Classical Heisenberg spins on the centred square lattice, with J₁, J₂′, J₃ and J₃′

The infinite centred square lattice consists of the integer points (x, y), of type A where x + y is even and B where it is odd, with metric R² = x² + y². Each site has a classical unit vector S in three dimensions, and H = Σ J Sᵢ·Sⱼ, counting each pair once, with couplings labelled by symmetry class.

class | R² | example | pairs per site
1 | 1 | (0,0) to (1,0), A–B | 2
2′ | 2 | (1,0) to (0,1), B–B | 1
3 | 4 | (0,0) to (2,0), A–A | 1
3′ | 4 | (−1,0) to (1,0), B–B | 1

Bound the ground-state energy per site, E₀, for (J₁, J₂′, J₃, J₃′) = (−5, 2, −1, 1), (−8, 3, 5, −1), (4, −2, 1, 1) and (−4, 3, 1, −1).

Decimal bounds are rounded outwards (lower ones down, upper ones up). Gaps come from the printed bounds.

The Luttinger–Tisza method relaxes |S| = 1 on every site to ⟨|S|²⟩ = 1 on average. The energy is then a quadratic form in Fourier modes, so E₀ ≥ min λ(k), where λ is the lowest eigenvalue of Λ = ½ Σ J e^(ik·r), summed over the separations r from one sublattice to another. Here k·r = ux + vy, and the sublattices are those of (0,0) and (1,0). The nonzero upper entries are
Λ₁₁ = J₃(cos 2u + cos 2v)
Λ₁₂ = J₁(cos u + cos v)
Λ₂₂ = 2J₂′ cos u cos v + J₃′(cos 2u + cos 2v)

Symmetric points of the zone, with some exact eigenvalues, are:
k₁ = (0°, 0°)
k₂ = (180°, 0°): 2J₃′ − 2J₂′, 2J₃
k₃ = (90°, 90°): −2J₃′, −2J₃

For (−5, 2, −1, 1), in terms of each class's mean C = ⟨Sᵢ·Sⱼ⟩, the energy per site is E = −10C₁ + 2C₂′ − C₃ + C₃′ ≥ −14. A squared sum of the spins a, b, c, … of a cluster is never negative, and averaging it over the cluster's symmetry images constrains these means. Brackets give the classes of its pairs. Elaborate squares can do better than simple ones, but are listed only where they match the best bound from λ.
On the 4-site cluster a (−1,0), b (0,0), c (1,0), d (0,1) [ab, bc, bd in class 1; ad, cd in 2′; ac in 3′], ⟨|3b − a − c − d|²⟩ = 12 − 18C₁ + 4C₂′ + 2C₃′, so L₁ = 6 − 9C₁ + 2C₂′ + C₃′ ≥ 0. So E + 8 = L₁ + (1 − C₁) + (1 − C₃) ≥ 0.
In floating point, λ = −8.7703, −2, −2 at the symmetric points. The least found is −8.7703, at k₁. That is weaker than the bound so far. The eigenvector at (0°, 0°) would need |S|² = (1.37, 0.63) on the sublattices.
Lyons and Kaplan fix ⟨|S|²⟩ on each type of site, so a shift of Λ’s diagonal that sums to zero costs unit spins nothing. Adding 4 on A and −4 on B lifts the least λ to −8, at k₁.
Collinear spins at azimuth k·r + φ on the site at r (one φ for each sublattice), with k = (0°, 0°), φ = (0°, 0°), all at polar angle 90° (as whenever none is given), have C = (1, 1, 1, 1) and E = −8. So E₀ = −8. Relative to the size of the upper bound, the gaps were 75% (bonds) and 0 (squares).

For (−8, 3, 5, −1), E = −16C₁ + 3C₂′ + 5C₃ − C₃′ ≥ −25.
On the right triangle a (0,0), b (1,0), c (0,1) [ab, ac in 1; bc in 2′], L₂ = ⟨|b + c − a|²⟩ = 3 − 4C₁ + 2C₂′ ≥ 0.
On (0,0), (1,0), (2,0) [ab, bc in 1; ac in 3], L₃ = ⟨|a − b + c|²⟩ = 3 − 4C₁ + 2C₃ ≥ 0. So E + 13 = (3/2)L₂ + (5/2)L₃ + (1 − C₃′) ≥ 0.
Here λ = −9.2788, −8, −10 at the symmetric points. The least found is −10.0988, at k = (65.4°, 65.4°). A grid of N steps along each reciprocal period misses at most B(2π/N)²/8, where B sums bounds on Λ's second derivatives in those phases. With B = 28, the grids N = 8, 64, 8192 (refined only where needed, in interval arithmetic) have the least λ = −10.0970, −10.0985, −10.09877, and so prove E₀ ≥ −12.3, −10.133, −10.0988. The eigenvector there would need |S|² = (14/9, 4/9) on the sublattices.
Adding 31/25 on A and −31/25 on B lifts the least λ to −108/11, at k = (43.3°, 43.3°). With B = 28, the grid N = 8192 has the least λ = −108/11, and so proves E₀ ≥ −9.8182.
Coplanar spins with k = (43.3°, 43.3°), φ = (0°, 0°) have C = (0.72777, 0.52965, 0.05931, 0.05931) and E ≤ −9.8181. So −9.8182 ≤ E₀ ≤ −9.8181. The gaps were 155% (bonds), 32% (squares), 2.9% (Luttinger–Tisza) and 0.0010% (Lyons–Kaplan, all from the grid and rounding).

For (4, −2, 1, 1), E = 8C₁ − 2C₂′ + C₃ + C₃′ ≥ −12.
On the sites of L₃, ⟨|a + 2b + c|²⟩ = 6 + 8C₁ + 2C₃, so L₄ = 3 + 4C₁ + C₃ ≥ 0.
On (−1,0), (0,0), (1,0) [ab, bc in 1; ac in 3′], ⟨|a + 2b + c|²⟩ = 6 + 8C₁ + 2C₃′, so L₅ = 3 + 4C₁ + C₃′ ≥ 0. So E + 8 = L₄ + L₅ + 2(1 − C₂′) ≥ 0.
Here λ = −8.2462, 2, −2 at the symmetric points. The least found is −8.2462, at k₁. That is weaker than the bound so far. The eigenvector at (0°, 0°) would need |S|² = (0.76, 1.24) on the sublattices.
Adding −2 on A and 2 on B lifts the least λ to −8, at k₁.
Collinear spins with k = (0°, 0°), φ = (0°, 180°) have C = (−1, 1, 1, 1) and E = −8. So E₀ = −8. The gaps were 50% (bonds) and 0 (squares).

For (−4, 3, 1, −1), E = −8C₁ + 3C₂′ + C₃ − C₃′ ≥ −13. Better, E + 7 = (3/2)L₂ + (1/2)L₃ + (1 − C₃′) ≥ 0.
Here λ = −5.0623, −8, −2 at the symmetric points. The least found is −8, at k₂. That is weaker than the bound so far. The eigenvector at (180°, 0°) would need |S|² = (0, 2) on the sublattices.
Adding −7/3 on A and 7/3 on B lifts the least λ to −17/3, at k₁ and k₂. With B = 14, the grid N = 8192 has the least λ = −17/3, and so proves E₀ ≥ −5.6667.
Collinear spins with k = (0°, 0°), φ = (0°, 0°) have C = (1, 1, 1, 1) and E = −5. Coplanar spins with k = (180°, 0°), φ = (0°, 0°) and polar angles (0°, 48.2°) have C = (0.66653, −0.11147, 1, 1) and E ≤ −5.6666. So −5.6667 ≤ E₀ ≤ −5.6666. The gaps were 129% (bonds), 24% (squares) and 0.0018% (Lyons–Kaplan, all from the grid and rounding).